Choosing N-representability conditions beyond P, Q and G: 10 electrons in 8 orbitals of formaldoxime with the three bonds at C each 8° out of plane

Formaldoxime (CH₃NO, SMILES C=NO), with the three bonds at C each 8° out of plane. Bond lengths in Å: C–N 1.26; C–H4 1.09; C–H5 1.08. We keep 10 electrons in 8 localized RHF/cc-pVDZ orbitals, and freeze the other 14. Filled in the mean field: 1 = σ(C–H5), 2 = σ(C–H4), 3 = sp(N), 4 = p(O), 5 = π(C–N). Empty: 6 = π*(C–N), 7 = σ*(C–H4), 8 = σ*(C–H5).

H = Σ h_pq E_pq + ½ Σ (pq|rs)(E_pq E_rs − δ_qr E_ps), where E_pq = a_p†a_q + b_p†b_q, and a and b annihilate up and down electrons. Our bounds are for this finite model, defined by these rounded integrals, with h_pq = h_qp, (pq|rs) = (qp|rs) = (rs|pq) and all others zero. Repulsion integrals under 15 were replaced by their mean field. All energies are in millihartree.
h11 = −3901, h22 = −3895, h33 = −4004, h44 = −3321, h55 = −3947, h66 = −3720, h77 = −3029, h88 = −3004, h12 = −139, h13 = −27, h14 = 1, h15 = −9, h17 = −27, h18 = −464, h23 = 56, h24 = −1, h25 = −8, h27 = −430, h28 = −63, h34 = 2, h35 = −3, h37 = −1, h38 = 30, h45 = −67, h46 = 137, h56 = 101, h67 = 44, h68 = 39, h78 = 39
(11|11) = 707, (11|22) = 404, (11|33) = 281, (11|44) = 189, (11|55) = 382, (11|66) = 409, (11|77) = 412, (11|88) = 643, (22|22) = 704, (22|33) = 256, (22|44) = 223, (22|55) = 374, (22|66) = 405, (22|77) = 640, (22|88) = 411, (33|33) = 779, (33|44) = 320, (33|55) = 477, (33|66) = 492, (33|77) = 268, (33|88) = 278, (44|44) = 752, (44|55) = 288, (44|66) = 303, (44|77) = 219, (44|88) = 194, (55|55) = 509, (55|66) = 507, (55|77) = 374, (55|88) = 377, (66|66) = 534, (66|77) = 404, (66|88) = 403, (77|77) = 635, (77|88) = 417, (88|88) = 639
(12|12) = 15, (15|15) = 17, (16|16) = 25, (17|17) = 20, (18|18) = 152, (25|25) = 17, (26|26) = 26, (27|27) = 152, (28|28) = 21, (35|35) = 36, (36|36) = 46, (46|46) = 23, (56|56) = 154, (67|67) = 18, (68|68) = 18, (78|78) = 21
(11|12) = 15, (11|27) = 97, (11|28) = 32, (11|45) = −19, (11|46) = −36, (11|56) = 96, (22|12) = 17, (22|17) = 31, (22|18) = 96, (22|37) = −30, (22|45) = −16, (22|46) = −30, (22|56) = 100, (33|17) = −17, (33|18) = 34, (33|27) = 42, (33|37) = 60, (33|38) = −30, (33|45) = 23, (33|46) = −24, (33|56) = −168, (33|78) = −25, (44|18) = 27, (44|46) = 86, (44|56) = −58, (55|18) = 74, (55|27) = 76, (55|46) = −34, (55|56) = −41, (55|78) = −24, (66|18) = 88, (66|27) = 89, (66|37) = 15, (66|46) = −35, (66|56) = −30, (66|78) = −19, (77|17) = 23, (77|18) = 100, (77|37) = −27, (77|45) = −15, (77|46) = −30, (77|56) = 93, (88|27) = 101, (88|28) = 24, (88|38) = 15, (88|45) = −18, (88|46) = −34, (88|56) = 93
(15|16) = 20, (16|68) = 18, (17|78) = 16, (18|27) = 40, (18|56) = 34, (25|26) = 20, (26|67) = 18, (27|56) = 33, (28|78) = 17, (35|36) = −39, (37|56) = −26, (45|56) = −25

How cheaply can we bound the energy E of the lowest singlet to within 0.7? The variational 2-RDM (two-electron reduced density matrix) lower bound, or bootstrap, is a semidefinite program. Its unknowns are the one- and two-body moments (expectation values), and it minimizes ⟨H⟩ under conditions that the true state meets. The moments that it finds, the minimizer, need not be those of any state. They can be taken real, and averaged over spin rotations. We start with the sum rules ⟨N⟩ = 10, ⟨E_pq N⟩ = 10⟨E_pq⟩ and ⟨S²⟩ = 0, and with ⟨O†O⟩ ≥ 0 for every O that removes two electrons (the P condition), adds two (Q) or moves one (G). At each step we try further conditions, going on to larger ones, up to a limit, if none gains much. We shortlist them by their results, and from that list keep the cheapest that meets the target, or else the cheapest that gains at least half as much as the best.

For orbital 1, say, α1 = a1†a1, β1 = b1†b1, α1′ = 1 − α1, n1 = E11, m1 = 2 − n1, S1 is its spin, and z1 projects on zero occupation. A configuration lists the number of electrons in each orbital. The upper bound comes from a truncated configuration-interaction (CI) trial state, here multireference CISD (up to two electrons moved from 22222000 or 22220200), at −22145.63. Its main configurations, with their weights rounded down, are 22222000 94.2%, 22220200 3.7%, 20222020 0.66%, 02222002 0.64%, 22022200 0.10%, 11222011 0.08%. We build several such states with the help of full CI, which is affordable here, and pick one with a small error. Full CI also guides the search, by showing how much is left to gain. Numbers are computed in floating point unless they are called proved. Proved bounds are rounded outwards. Unproved energies and gains can be off by 1 in their last digit, as we round them so that they add up. Working uses the printed numbers, an expectation value given without working uses the unrounded moments, and a 0 may be a small number rounded.

Step 1. P, Q and G give −22149.21, which leaves a gap of 3.58. We show a few of the moments, rounded, in units of 10⁻⁵. We mostly pick ones that differ a lot from the trial state's, or that a test below depends on.
moment | meaning | trial state | minimizer
z2 | σ(C–H4) empty | 717 | 871
m1n6 | holes in σ(C–H5) times electrons in π*(C–N) | 284 | 2270
m1n8 | holes in σ(C–H5) times electrons in σ*(C–H5) | 2899 | 3471
n6n8 | electrons in π*(C–N) times electrons in σ*(C–H5) | 227 | 2396
S2·S7 | spin correlation of σ(C–H4) and σ*(C–H4) | −124 | −93
E81² | a pair from σ(C–H5) to σ*(C–H5) | −16274 | −17061
E87² | a pair from σ*(C–H4) to σ*(C–H5) | 269 | 704
Against the trial state, the minimizer changes the terms of H that move no electrons by +5.6. Among the others, it saves most on moving a pair from σ(C–H5) to σ*(C–H5) (−1.2), then two electrons from sp(N) and π(C–N) to π*(C–N) and σ*(C–H4) (−1.1), then a pair from σ(C–H4) to σ*(C–H4) (−1.0).
With K = n6 + n7 + n8 electrons excited, ⟨K(K − 1)⟩/⟨K⟩ would be 1 for double excitations alone. It is 1.04 in the trial state and 1.74 in the minimizer, whose excitations come in larger bunches.

To find the numbered tests, we scan thousands of simple inequalities at the minimizer, and pick a few that it breaks, favouring short ones with a large estimated gain.

Erdahl's T1 condition is ⟨O†O + OO†⟩ ≥ 0 for any sum O of products of three annihilators. The three-body terms cancel.
(1) This tests the amplitude for moving a pair from σ*(C–H4) to σ*(C–H5) with the T1 operators u = a1a8b8 and v = a1a7b7, writing (u,v) for ⟨u†v + vu†⟩.
(u,u) = ⟨α1α8β8 + α1′α8′β8′⟩ = ⟨α1′ − α1′α8 − α1′β8 + α8β8⟩ = 921 − 906 − 830 + 812 = −3, which is already impossible
(v,v) = ⟨α1α7β7 + α1′α7′β7′⟩ = ⟨α1′ − α1′α7 − α1′β7 + α7β7⟩ = 921 − 189 − 161 + 813 = 1384
(u,v) = ⟨a8†b8†b7a7⟩ = 352
For O = 5u − v, (O,O) = 25(−3) + 1384 − 10(352) = −2211, which is impossible. The trial state gives 985. Mixing in 2211/3196 ≈ 69% of the trial state would repair it, so alone it can close at most that much of the gap.

(2) X = β2′ + α7 − α2′ takes integer values, so X(X − 1) ≥ 0.
⟨½X(X − 1)⟩ = ⟨α2′ − α2′β2′ − α2′α7 + β2′α7⟩ = 920 − 871 − 903 + 841 = −13, which is impossible. The trial state gives 9.8. So alone it can close at most 13/22.8 ≈ 57% of the gap.

T2 is like T1, but for products of a creator followed by two annihilators. Braces limit O to some orbitals. Three sets in braces give the orbitals for each of O's three factors. Doublet or quartet limits O to that spin. We can ask that a few orbitals have a positive reduced density matrix, with only the electron numbers and spins that the other orbitals can complete. Its higher moments are new unknowns, shared with any other condition on those orbitals.
A condition's cost is its number of Lagrange multipliers: one for an equation or inequality, and r(r + 1)/2 for each spin block with r rows, which makes 6304 for P, Q and G. Its least eigenvalue is that of its matrix at the current minimizer, in the moments' units, with a row for each distinct product of operators. Its gain is the rise in the bound when we add it and solve again. A density matrix has a row for each allowed state. Higher moments are chosen to make the least eigenvalue as large as possible, even where kept conditions share them.
To search for good orbitals for a type of condition, we estimate the gains of many choices, solve with up to three of the most promising, and list the best. Other candidates may just take the orbitals of a numbered test. In all we solve with 11 conditions, and list 8.
condition | cost | least eigenvalue | gain
(1) alone | 1 | – | 0.15
(2) alone | 1 | – | 0.01
density matrix of {2,7} | 15 | −3.3 | 0.01
T2 on {2,7} | 39 | −13 | 0.01
doublet T1 on {1,2}{1,7,8}{2,7,8} | 171 | −180 | 0.62
T2 on {1,8}†{1,8}{5,6} | 172 | −196 | 0.10
T1 on {1,2}{1,7,8}{2,7,8} | 181 | −180 | 0.62
(1) for every choice of orbitals | 336 | – | 0.24
We keep doublet T1 on {1,2}{1,7,8}{2,7,8}, and the gap falls to 2.96.

Step 2. The unit is now 10⁻⁴.
moment | meaning | trial state | minimizer
m1n6 | holes in σ(C–H5) times electrons in π*(C–N) | 28 | 206
m2m3 | holes in σ(C–H4) times holes in sp(N) | 0 | 54
m5n8 | holes in π(C–N) times electrons in σ*(C–H5) | 24 | 195
n6n8 | electrons in π*(C–N) times electrons in σ*(C–H5) | 23 | 216
E73E65 | electrons from sp(N) to σ*(C–H4) and from π(C–N) to π*(C–N) | 534 | 766
⟨K(K − 1)⟩/⟨K⟩ is 1.63, against 1.04 in the trial state.

(3) This tests the amplitude for moving a pair from σ(C–H4) to σ*(C–H4) with the T2 operators u = b2†a3a7, v = b3†a2a7 and w = b7†a2a3.
(u,u) = ⟨β2′α3α7 + β2α3′α7′⟩ = ⟨α3′ − β2′α3′ + β2′α7 − α3′α7⟩ = 24 − 13 + 81 − 18 = 74
(v,v) = ⟨α2β3′α7 + α2′β3α7′⟩ = ⟨α2′ − α2′β3′ − α2′α7 + β3′α7⟩ = 91 − 13 − 88 + 13 = 3
(w,w) = ⟨α2α3β7′ + α2′α3′β7⟩ = ⟨1 − α2′ − α3′ − β7 + α2′α3′ + α2′β7 + α3′β7⟩ = 10000 − 91 − 24 − 92 + 14 + 81 + 13 = 9901
(u,v) = ⟨−a3†b3†b2a2⟩ = −7
(u,w) = ⟨a7†b7†b2a2⟩ = −856
(v,w) = ⟨−a7†b7†b3a3⟩ = −42
For O = 11u + 9v + w, (O,O) = 121(74) + 81(3) + 9901 + 198(−7) + 22(−856) + 18(−42) = −1876, which is impossible. The trial state gives 911. So alone it can close at most 1876/2787 ≈ 67% of the gap.

(4) This tests the amplitude for moving two electrons from σ(C–H5) and π*(C–N) to π(C–N) and σ*(C–H5) with the T1 operators u = b1a5a8, v = a1b6a8 and w = a1b1a6.
(u,u) = ⟨β1α5α8 + β1′α5′α8′⟩ = ⟨α8 + β1′α5′ − β1′α8 − α5′α8⟩ = 92 + 43 − 80 − 50 = 5
(v,v) = ⟨α1β6α8 + α1′β6′α8′⟩ = ⟨α1′ − α1′β6 − α1′α8 + β6α8⟩ = 91 − 51 − 88 + 54 = 6
(w,w) = ⟨α1β1α6 + α1′β1′α6′⟩ = ⟨α6 + α1′β1′ − α1′α6 − β1′α6⟩ = 437 + 82 − 52 − 51 = 416
(u,v) = ⟨−a1†b6†b1a5⟩ = 8
(u,w) = ⟨−a5†a8†a6a1⟩ = 52
(v,w) = ⟨a8†b6†b1a6⟩ = −8
For O = 7u − 5v − w, (O,O) = 49(5) + 25(6) + 416 − 70(8) − 14(52) + 10(−8) = −557, which is impossible. The trial state gives 391. So alone it can close at most 557/948 ≈ 59% of the gap.

We solve with 18 conditions, and list 12.
condition | cost | least eigenvalue | gain
(3) alone | 1 | – | 0.04
(4) alone | 1 | – | 0.03
(4) with any coefficients | 6 | −7.5 | 0.03
quartet T2 on {2,3,7} | 45 | −9.6 | 0.10
T2 on {5,6,7,8}†{1}{7,8} | 172 | −17 | 0.08
T1 on {1,8}{1,5,6}{5,6,8} | 181 | −22 | 0.23
T1 on {1,2}{1,7,8}{2,7,8} | 181 | −0.42 | 0.00
density matrices of {1,6,8}, {2,3,7}, {2,6,7} and {6,7,8} | 420 | −2.4 | 0.65
T2 on {2,3,7} | 423 | −10 | 0.11
T1 on {1,5,6,7,8} | 875 | −44 | 0.38
T2 on {1,5,6,8}†{6,8}{1,5,8} | 1200 | −27 | 0.21
quartet T2 on {1,5,6,7,8} | 1275 | −50 | 0.41
The last addition has cut the gain of T1 on {1,2}{1,7,8}{2,7,8} from 0.62 to 0.00. We keep the density matrices of {1,6,8}, {2,3,7}, {2,6,7} and {6,7,8}, and the gap falls to 2.31.

Step 3.
moment | meaning | trial state | minimizer
m1n6 | holes in σ(C–H5) times electrons in π*(C–N) | 28 | 93
m2n7 | holes in σ(C–H4) times electrons in σ*(C–H4) | 295 | 325
m3n7 | holes in sp(N) times electrons in σ*(C–H4) | 9 | 34
n6n8 | electrons in π*(C–N) times electrons in σ*(C–H5) | 23 | 83
E73E65 | electrons from sp(N) to σ*(C–H4) and from π(C–N) to π*(C–N) | 534 | 731
⟨K(K − 1)⟩/⟨K⟩ is 1.28, against 1.04 in the trial state.

(5) This tests the amplitude for moving an electron from π*(C–N) to σ*(C–H4) with the T1 operators u = a2a3a7, v = a1a3a7 and w = a2a3a6.
(u,u) = ⟨α2α3α7 + α2′α3′α7′⟩ = ⟨α7 + α2′α3′ − α2′α7 − α3′α7⟩ = 91 + 6 − 86 − 11 = 0
(v,v) = ⟨α1α3α7 + α1′α3′α7′⟩ = ⟨α7 + α1′α3′ − α1′α7 − α3′α7⟩ = 91 + 4 − 14 − 11 = 70
(w,w) = ⟨α2α3α6 + α2′α3′α6′⟩ = ⟨α6 + α2′α3′ − α2′α6 − α3′α6⟩ = 436 + 6 − 22 − 18 = 402
(u,v) = ⟨−a2†a1α3′ + a2†a1α7⟩ = −1 + 8 = 7
(u,w) = ⟨a7†a6 − a7†a6α2′ − a7†a6α3′⟩ = −30 − (−5) − 0 = −25
(v,w) = ⟨a1†a7†a6a2⟩ = −3
For O = 16u − v + w, (O,O) = 256(0) + 70 + 402 − 32(7) + 32(−25) − 2(−3) = −546, which is impossible. The trial state gives 236. So alone it can close at most 546/782 ≈ 70% of the gap.

Three-positivity is ⟨O†O⟩ ≥ 0 for every O with terms of degree one and three, with the three-body moments as new unknowns.
We solve with 13 conditions, and list 8.
condition | cost | least eigenvalue | gain
(5) alone | 1 | – | 0.03
(5) with any coefficients | 6 | −2.0 | 0.04
T2 on {1,2,8} | 423 | −3.1 | 0.01
density matrix of {1,2,7,8} | 902 | −0.28 | 0.48
three-positivity on {1,2,8} | 1094 | −2.0 | 0.06
quartet T2 on {1,5,6,7,8} | 1275 | −11 | 0.14
T2 on {1,2,3,6,7,8}†{1,2}{7,8} | 1476 | −10 | 0.17
doublet T1 on {1,7,8}{2,5,6}{1,2,5,6,7,8} | 1485 | −16 | 0.18
We keep the density matrix of {1,2,7,8}, and the gap falls to 1.83.

Step 4. The unit is now 10⁻⁵.
moment | meaning | trial state | minimizer
m2n7 | holes in σ(C–H4) times electrons in σ*(C–H4) | 2954 | 3206
m3n7 | holes in sp(N) times electrons in σ*(C–H4) | 88 | 334
m5n8 | holes in π(C–N) times electrons in σ*(C–H5) | 237 | 773
n6n8 | electrons in π*(C–N) times electrons in σ*(C–H5) | 227 | 820
E73E65 | electrons from sp(N) to σ*(C–H4) and from π(C–N) to π*(C–N) | 5344 | 6886
Against the trial state, the minimizer changes the terms of H that move no electrons by +4.25. Among the others, it saves most on moving two electrons from sp(N) and π(C–N) to π*(C–N) and σ*(C–H4) (−0.80), then a pair from σ(C–H4) to σ*(C–H4) (−0.80), then a pair from σ(C–H5) to σ*(C–H5) (−0.78).
⟨K(K − 1)⟩/⟨K⟩ is 1.23, against 1.04 in the trial state.

(6) This tests the amplitude for moving an electron from π*(C–N) to σ*(C–H4) with the T1 operators u = a2a3a7 and v = a2a3a6.
(u,u) = ⟨α2α3α7 + α2′α3′α7′⟩ = ⟨α7 + α2′α3′ − α2′α7 − α3′α7⟩ = 904 + 51 − 848 − 107 = 0
(v,v) = ⟨α2α3α6 + α2′α3′α6′⟩ = ⟨α6 + α2′α3′ − α2′α6 − α3′α6⟩ = 4323 + 51 − 201 − 176 = 3997
(u,v) = ⟨a7†a6 − a7†a6α2′ − a7†a6α3′⟩ = −263 − (−49) − (−4) = −210
For O = 20u + v, (O,O) = 400(0) + 3997 + 40(−210) = −4403, which is impossible. The trial state gives 4335. So alone it can close at most 4403/8738 ≈ 50% of the gap.

T2′ extends T2 by letting each of its two squares add its own single annihilators, on any of the same orbitals, to O.
We solve with 21 conditions, and list 12. From a long list like this one we also drop some at random, but never the best of all.
condition | cost | least eigenvalue | gain
(6) alone | 1 | – | 0.01
T1 on {2,3,6,7} | 220 | −11 | 0.01
T1 on {1,8}{1,5,8}{5,6,7} | 281 | −83 | 0.05
T2 on {2,5,7} | 423 | −17 | 0.01
density matrix of {2,3,6,7} | 902 | −1.5 | 0.17
quartet T2 on {2,3,5,6,7} | 1275 | −92 | 0.26
doublet T1 on {1,7,8}{2,5,6}{1,2,5,6,7,8} | 1485 | −107 | 0.09
density matrices of {2,3,6,7} and {2,5,6,7} | 1804 | −2.4 | 0.26
T1 on {1,2,5,6,7,8} | 2695 | −121 | 0.23
T2′ on {2,5,6,7,8}†{2,5,6}{5,6,7} | 3705 | −93 | 0.10
T1 on {1,2,3,5,6,7,8} | 6958 | −138 | 0.43
T2′ on {2,3,5,6,7}†{2,5,6,7}{2,3,5,6,7} | 9790 | −152 | 0.34
We keep quartet T2 on {2,3,5,6,7}, and the gap falls to 1.57.

Step 5.
moment | meaning | trial state | minimizer
z5 | π(C–N) empty | 3816 | 3876
m2n6 | holes in σ(C–H4) times electrons in π*(C–N) | 282 | 753
n6n7 | electrons in π*(C–N) times electrons in σ*(C–H4) | 295 | 810
n6n8 | electrons in π*(C–N) times electrons in σ*(C–H5) | 227 | 718
E81² | a pair from σ(C–H5) to σ*(C–H5) | −16274 | −16801
⟨K(K − 1)⟩/⟨K⟩ is 1.21, against 1.04 in the trial state.

(7) This tests the amplitude for moving an electron from π*(C–N) to σ*(C–H5) with the T1 operators u = a2a6a7 and v = a2a7a8.
(u,u) = ⟨α2α6α7 + α2′α6′α7′⟩ = ⟨α2′ − α2′α6 − α2′α7 + α6α7⟩ = 879 − 186 − 841 + 197 = 49
(v,v) = ⟨α2α7α8 + α2′α7′α8′⟩ = ⟨α2′ − α2′α7 − α2′α8 + α7α8⟩ = 879 − 841 − 63 + 48 = 23
(u,v) = ⟨a8†a6α2′ − a8†a6α7⟩ = −34 − 28 = −62
For O = u + v, (O,O) = 49 + 23 + 2(−62) = −52, which is impossible. The trial state gives 45.

(8) This tests the amplitude for moving an electron from π(C–N) to π*(C–N) with the T2 operators u = b5†a5a6, v = b4†a4a6, w = b1†a1a5 and x = b4†a4a5.
(u,u) = ⟨α5β5′α6 + α5′β5α6′⟩ = ⟨α5′ − α5′β5′ − α5′α6 + β5′α6⟩ = 4057 − 3876 − 4044 + 3923 = 60
(v,v) = ⟨α4β4′α6 + α4′β4α6′⟩ = ⟨α4′ − α4′β4′ − α4′α6 + β4′α6⟩ = 82 − 28 − 81 + 80 = 53
(w,w) = ⟨α1β1′α5 + α1′β1α5′⟩ = ⟨β1′ − α1′β1′ + α1′α5′ − β1′α5′⟩ = 872 − 753 + 139 − 142 = 116
(x,x) = ⟨α4β4′α5 + α4′β4α5′⟩ = ⟨β4′ − α4′β4′ + α4′α5′ − β4′α5′⟩ = 82 − 28 + 0 − 53 = 1
(u,v) = ⟨−a4†b5†b4a5⟩ = −52
(u,w) = ⟨a6†b1†b5a1⟩ = −59
(u,x) = ⟨a6†b4†b5a4⟩ = −8
(v,w) = 0
(v,x) = ⟨−a6†a5α4′ + a6†a5β4′⟩ = −0 + 8 = 8
(w,x) = ⟨−a1†b4†b1a4⟩ = 0
For O = 5u + 4v + 2w + x, (O,O) = 25(60) + 16(53) + 4(116) + 1 + 40(−52) + 20(−59) + 10(−8) + 16(0) + 8(8) + 4(0) = −463, which is impossible. The trial state gives 454.

We solve with 11 conditions, and list 9.
condition | cost | least eigenvalue | gain
T1 on {2,6,7,8} | 220 | −27 | 0.01
T2 on {1,4,5}†{4,5}{1,5,6} | 681 | −17 | 0.01
density matrix of {2,6,7,8} | 902 | −1.3 | 0.12
quartet T2 on {1,4,5,6,8} | 1275 | −89 | 0.08
T2 on {2,3,5,6,7} | 9150 | −35 | 0.06
T1 on {1,3,7}{1,2,4,5,6,7,8}{2,3,4,5,6,7,8} | 9337 | −82 | 0.19
T2′ on {1,2,6,7,8} | 10455 | −68 | 0.14
all of T1 | 15792 | −123 | 0.39
T2′ on {1,2,4,5,6,7,8}†{5,6,7}{1,2,5,6,8} | 22876 | −153 | 0.17
We keep all of T1, and the gap falls to 1.18.

Step 6. The unit is now 10⁻⁴.
moment | meaning | trial state | minimizer
m1n6 | holes in σ(C–H5) times electrons in π*(C–N) | 28 | 53
m5n8 | holes in π(C–N) times electrons in σ*(C–H5) | 24 | 45
n6n8 | electrons in π*(C–N) times electrons in σ*(C–H5) | 23 | 48
E72² | a pair from σ(C–H4) to σ*(C–H4) | −1646 | −1691
E81² | a pair from σ(C–H5) to σ*(C–H5) | −1627 | −1675

condition | cost | least eigenvalue | gain
T2 on {1,2,3,6,7} | 9150 | −0.87 | 0.01
quartet T2 on {1,2,3,5,6,7,8} | 10878 | −1.9 | 0.10
quartet T2 | 25200 | −2.2 | 0.13
T2′ on {1,2,3,6,7,8} | 30201 | −4.6 | 0.11
We keep quartet T2 on {1,2,3,5,6,7,8}, and the gap falls to 1.08.

In one more step we solve with 4 conditions, but the one that we would keep narrows the gap by only 2%. We stop without it.

These six additions cost 29438, and fall short of the target. Leaving out each addition in turn would lose 0.00, 0.00, 0.04, 0.00, 0.19 and 0.10. For comparison, P, Q and G would leave 1.37 with all of T1 at a cost of 15792, or 0.56 with all of T2′ at a cost of 164856.

For the conditions that we kept, the Lagrange multipliers write H as a constant plus terms with nonnegative expectation values (a sum-of-squares certificate, too long to print). Rounding them and the trial state, checking in exact arithmetic and rounding the result outwards proves −22146.72 ≤ E ≤ −22145.63.
Evaluating the certificate in the trial state shows where the remaining gap is, rounded so as to add up: 0.04 in P, 0.17 in Q, 0.65 in G, 0.03 in the density matrix of {1,2,7,8}, 0.09 in all of T1 and 0.10 in quartet T2 on {1,2,3,5,6,7,8}. The other conditions have under 0.01 each. Full CI gives −22146.13, so 0.50 of the gap is the trial state's own error.